Lower bounds from smaller clusters, for charges (+2, +2, −1, −1, −1) of masses (1, 1, 1, 1, 1)

Five point charges move in continuous three-dimensional space, with H = Σ pᵢ²/2mᵢ + Σᵢ<ⱼ qᵢqⱼ/rᵢⱼ and ħ = 1. Particles 1 to 5 have charges +2, +2, −1, −1, −1 and masses 1, 1, 1, 1, 1. E is the bottom of the spectrum, at zero total momentum. No exclusion principle is imposed, as if identical particles were bosons or all had different internal states. Labels such as 13 name groups of particles. Bound E by splitting H.

Bounds are rounded outwards (lower ones down, upper ones up). Gaps, and percentages of them, come from the printed numbers.

If H is split into pieces, E is at least the sum of their ground energies. An attraction −g/r with kinetic energy νk²/2, where the momentum k is conjugate to the separation, has the ground energy −g²/(2ν). An isolated pair has ν = 1/mᵢ + 1/mⱼ:
attracting pairs | g | ν | energy alone
13, 14, 15, 23, 24, 25 | 2 | 2 | −1

Drop the repulsions (12, 34, 35, 45) and divide each particle's kinetic energy equally among its attractions. Rounded down, the pairs get ν₁₃ = ν₁₄ = ν₁₅ = ν₂₃ = ν₂₄ = ν₂₅ = 5/6, so E ≥ −½[6 × 4/(5/6)] = −14.4000. Tuning the shares was found to gain under 1%.

At zero total momentum p₁ can be eliminated, and any combination Σcₙpₙ with cⱼ − cᵢ = 1 (and c₁ = 0) is conjugate to the separation of i and j. A semidefinite program picks
k₁₃ = 0.51p₂ + p₃ + 0.376p₄ + 0.376p₅, ν₁₃ = 1.281
k₁₄ = 0.51p₂ + 0.376p₃ + p₄ + 0.376p₅, ν₁₄ = 1.281
k₁₅ = 0.51p₂ + 0.376p₃ + 0.376p₄ + p₅, ν₁₅ = 1.281
k₂₃ = −0.51p₂ + 0.49p₃ − 0.134p₄ − 0.134p₅, ν₂₃ = 1.281
k₂₄ = −0.51p₂ − 0.134p₃ + 0.49p₄ − 0.134p₅, ν₂₄ = 1.281
k₂₅ = −0.51p₂ − 0.134p₃ − 0.134p₄ + 0.49p₅, ν₂₅ = 1.281
To three decimals, Σνk² is 1.999p₂² + 1.997p₃² + 1.997p₄² + 1.997p₅² + 1.999p₂·p₃ + 1.999p₂·p₄ + 1.999p₂·p₅ + 1.998p₃·p₄ + 1.998p₃·p₅ + 1.998p₄·p₅, and twice the kinetic energy is 2p₂² + 2p₃² + 2p₄² + 2p₅² + 2p₂·p₃ + 2p₂·p₄ + 2p₂·p₅ + 2p₃·p₄ + 2p₃·p₅ + 2p₄·p₅. Unrounded, the latter minus the former is positive semidefinite. So E ≥ −½[6 × 4/1.281] ≥ −9.3677.

A triple can also keep part of a repulsion. Each takes a positive part of the kinetic form, which fixes its three ν (rounded here, with their shares of the isolated values; the rest of each is spent in triples that lack that pair). Its energy is at least inf (hφ)/φ for its Hamiltonian h and any φ > 0 (Barta). Here log φ is a polynomial of 255 terms in compactified distances, and Bernstein expansions verify the infimum. With optimized shares:
134 (and likewise 135, 145, 234, 235, 245): potential −0.43/r₁₃ − 0.43/r₁₄ + 0.5/r₃₄, with ν₁₃ = 0.3816 (19%), ν₁₄ = 0.3816 (19%), ν₃₄ = 0.0218 (1.1%). Its pair 13 alone would have −0.2423, and the triple is above −0.24660.
123 (and likewise 124, 125): potential −1.14/r₁₃ − 1.14/r₂₃ + (4/3)/r₁₂, with ν₁₃ = 1.011 (51%), ν₂₃ = 1.011 (51%), ν₁₂ = 0.059 (3.0%). Its pair 13 alone would have −0.6427, and the triple is above −0.65104.
So E ≥ −6 × 0.24660 − 3 × 0.65104 ≥ −3.4328.

From above, 300 correlated Gaussians give E ≤ −2.6871, in ball arithmetic. Relative to that energy:
pieces | E ≥ | gap | seconds
pairs, equal shares | −14.4000 | 436% | –
pairs, mixed momenta | −9.3677 | 249% | 0.03
triples | −3.4328 | 28% | 41
Thus −3.4328 ≤ E ≤ −2.6871, from the row for triples. Triples close 89% of the gap that pairs leave.

The rest is uncertified. The triples' own trial energies add up to −3.4118, so up to about 2.8% of their gap comes from bounding them, and the rest from the splitting. With the repulsions dropped, the best triples would give about −9.06. In the Gaussian state the repulsion is 1.74 (12) and 1.55 (34, 35, 45), or 49% of the pairs' gap of 6.6806. Each triple's mean in that state exceeds its bound. The last column is the loss, relative to |E|, of the best splitting without that triple and its copies.
triple | mean | excess, over all copies | loss without it
134 (×6) | −0.16056 | 0.51624 | 65%
123 (×3) | −0.57460 | 0.22932 | 99%

The relaxations' optimal ⟨1/r⟩, beside the Gaussian state's:
pairs | coupling | pairs' optimum | triples' optimum | Gaussians
12 | +4 | dropped | 0.39 | 0.434
13, 14, 15, 23, 24, 25 | −2 | 1.56 | 0.80 | 0.722
34, 35, 45 | +1 | dropped | 0.39 | 0.518